When does a Dirac level dive? Critical couplings of the softened and screened field (2 + r)/(2(1 + r)²)

In the continuum in three dimensions (ħ = c = 1, unit mass), the radial Dirac equations are G′ + κG/r = (1 + E − V)F and F′ − κF/r = (1 − E + V)G. Here V = −ζf, with f = (2 + r)/(2(1 + r)²). For κ = −1, 1 and −2, bound the ζ at which the lowest level reaches the lower continuum, E = −1. Errors are relative to that ζ.

Bounds are rounded outwards (lower ones down, upper ones up). Errors come from the printed numbers.

At E = −1, eliminating F leaves the form ∫[(G′ + κG/r)²/(ζf) + (2 − ζf)G²] dr, which is positive until the level dives. Completing the square with any y(r) gives ζ ≥ inf L, where L = (2 + y′ − 2κy/r)/((1 + y²)f). Setting the form to zero for a trial G, with averages in G², gives ζ ≤ (1 + √(1 + PK))/P, with P = ⟨f⟩ and K = ⟨(G′/G + κ/r)²/f⟩. From a simple start, and with coefficients from convex optimization, each step adds the term that does best and can be rounded and proved in interval arithmetic, with near ties going to the shorter formula. A few of the others, picked by rank, are compared with it, using unrounded and uncertified optima. The tables give L at a few radii, the lower bound's error, and the time to round and prove it. Errors are measured from the middle of a validated node count's interval.

Take κ = −1.
1. With y = 0.6, L = (2 + 1.2/r)/(1.36f) ≥ 5.78, tightest at r ≈ 0.58.
2. Adding ln(1 + 2r) removes 98% of the error. That gain would be 98% as large with r/(2 + r) and 49% with r e^(−r). With y = 0.023 + 0.67 ln(1 + 2r), y′ + 2y/r = 0.046/r + 1.34(ln(1 + 2r)/r + 1/(1 + 2r)) and L ≥ 6.706, tightest at r ≈ 0.91.
3. Adding r/√(1 + r²) removes 84% of the error. That gain would be 88% as large with r e^(−0.5r) and 7.9% with r e^(−2r). With y = 0.014 + 0.794 ln(1 + 2r) − 0.1701r/√(1 + r²), y′ + 2y/r = 0.028/r + 1.588(ln(1 + 2r)/r + 1/(1 + 2r)) − 0.1701(3 + 2r²)/(1 + r²)^(3/2) and L ≥ 6.7228, tightest at r ≈ 0.26 and 1.4.
4. Adding r/√(0.01 + r²) removes 38% of the error. That gain would be 90% as large with e^(−r) and 49% with e^(−5r). With y = 0.0002 + 0.794 ln(1 + 2r) − 0.1702r/√(1 + r²) + 0.01368r/√(0.01 + r²), y′ + 2y/r = 0.0004/r + 1.588(ln(1 + 2r)/r + 1/(1 + 2r)) − 0.1702(3 + 2r²)/(1 + r²)^(3/2) + 0.1368(3 + 200r²)/(1 + 100r²)^(3/2) and L ≥ 6.724, tightest at r ≈ 0.53 and 1.4.
A node count gives 6.72599 < ζ < 6.72600.
step | L(0.1) | L(0.34) | L(0.67) | L(1.2) | L(2) | error | time
1 | 11.86 | 6.24 | 5.82 | 6.67 | 8.60 | 14% | 10 ms
2 | 6.794 | 6.717 | 6.713 | 6.718 | 6.852 | 0.30% | 50 ms
3 | 6.7695 | 6.7231 | 6.7234 | 6.7234 | 6.7374 | 0.048% | 0.2 s
4 | 6.7382 | 6.7246 | 6.7244 | 6.7244 | 6.7385 | 0.030% | 0.3 s
G = r e^(−1.8r) has P ≈ 0.467064 and K = ⟨1.8²/f⟩ ≈ 7.74659, so ζ ≤ 6.743 (0.25%).

Take κ = 1.
1. With y = −0.6, L = (2 + 1.2/r)/(1.36f) ≥ 5.78, tightest at r ≈ 0.58.
2. Adding 1/√r removes 95% of the error. That gain would be 96% as large with 1/(0.2 + r). With y = 1.24 − 1.424/√r, y′ − 2y/r = −2.48/r + 3.56/r^(3/2) and L ≥ 7.94, tightest at r ≈ 0.30 and 1.0.
3. Adding r e^(−r) removes 74% of the error. That gain would be 99% as large with 1/(0.2 + r). With y = 1.6 − 1.538/√r − 0.601r e^(−r), y′ − 2y/r = −3.2/r + 3.845/r^(3/2) + 0.601(1 + r)e^(−r) and L ≥ 8.027, tightest at r ≈ 0.37, 0.86 and 1.8.
A node count gives 8.05822 < ζ < 8.05823.
step | L(0.1) | L(0.34) | L(0.68) | L(1.2) | L(2) | error | time
1 | 11.86 | 6.24 | 5.83 | 6.67 | 8.60 | 28% | 10 ms
2 | 8.88 | 7.95 | 8.01 | 7.96 | 8.62 | 1.5% | 0.1 s
3 | 8.846 | 8.030 | 8.031 | 8.032 | 8.033 | 0.39% | 0.2 s
G = r² e^(−2.4r) has P ≈ 0.395279 and K = ⟨(3/r − 2.4)²/f⟩ ≈ 9.62105, so ζ ≤ 8.075 (0.21%). G = r^(7/2) e^(−8√r) has P ≈ 0.396559 and K = ⟨(4.5/r − 4/√r)²/f⟩ ≈ 9.65535, so ζ ≤ 8.0631 (0.060%).

Take κ = −2.
1. With y = 0.7, L = (2 + 2.8/r)/(1.49f) ≥ 8.53, tightest at r ≈ 0.85.
2. Adding ln(1 + 2r) removes 98% of the error. That gain would be 99.9% as large with 1/(2 + r). With y = 0.02 + 0.6262 ln(1 + 2r), y′ + 4y/r = 0.08/r + 1.2524(2 ln(1 + 2r)/r + 1/(1 + 2r)) and L ≥ 9.324, tightest at r ≈ 0.26 and 1.1.
3. Adding r e^(−0.5r) removes 91% of the error. That gain would be 73% as large with r/√(25 + r²). With y = 0.019 + 0.7208 ln(1 + 2r) − 0.16307r e^(−0.5r), y′ + 4y/r = 0.076/r + 1.4416(2 ln(1 + 2r)/r + 1/(1 + 2r)) + 0.081535(r − 10)e^(−0.5r) and L ≥ 9.3418, tightest at r ≈ 0.33, 1.0 and 3.1.
A node count gives 9.34356 < ζ < 9.34357.
step | L(0.3) | L(0.54) | L(0.91) | L(1.5) | L(3) | error | time
1 | 11.18 | 9.01 | 8.54 | 9.27 | 12.60 | 8.7% | 20 ms
2 | 9.327 | 9.340 | 9.327 | 9.347 | 9.674 | 0.21% | 60 ms
3 | 9.3423 | 9.3444 | 9.3421 | 9.3441 | 9.3421 | 0.019% | 0.2 s
G = r² e^(−2.4r) has P ≈ 0.395279 and K = ⟨2.4²/f⟩ ≈ 15.8707, so ζ ≤ 9.3527 (0.098%). G = r⁴ e^(−9√r) has P ≈ 0.394333 and K = ⟨(2/r − 4.5/√r)²/f⟩ ≈ 15.7708, so ζ ≤ 9.3495 (0.064%).

The local and trial bounds alone prove that κ = −1 dives before κ = 1, and prove that κ = 1 dives before κ = −2.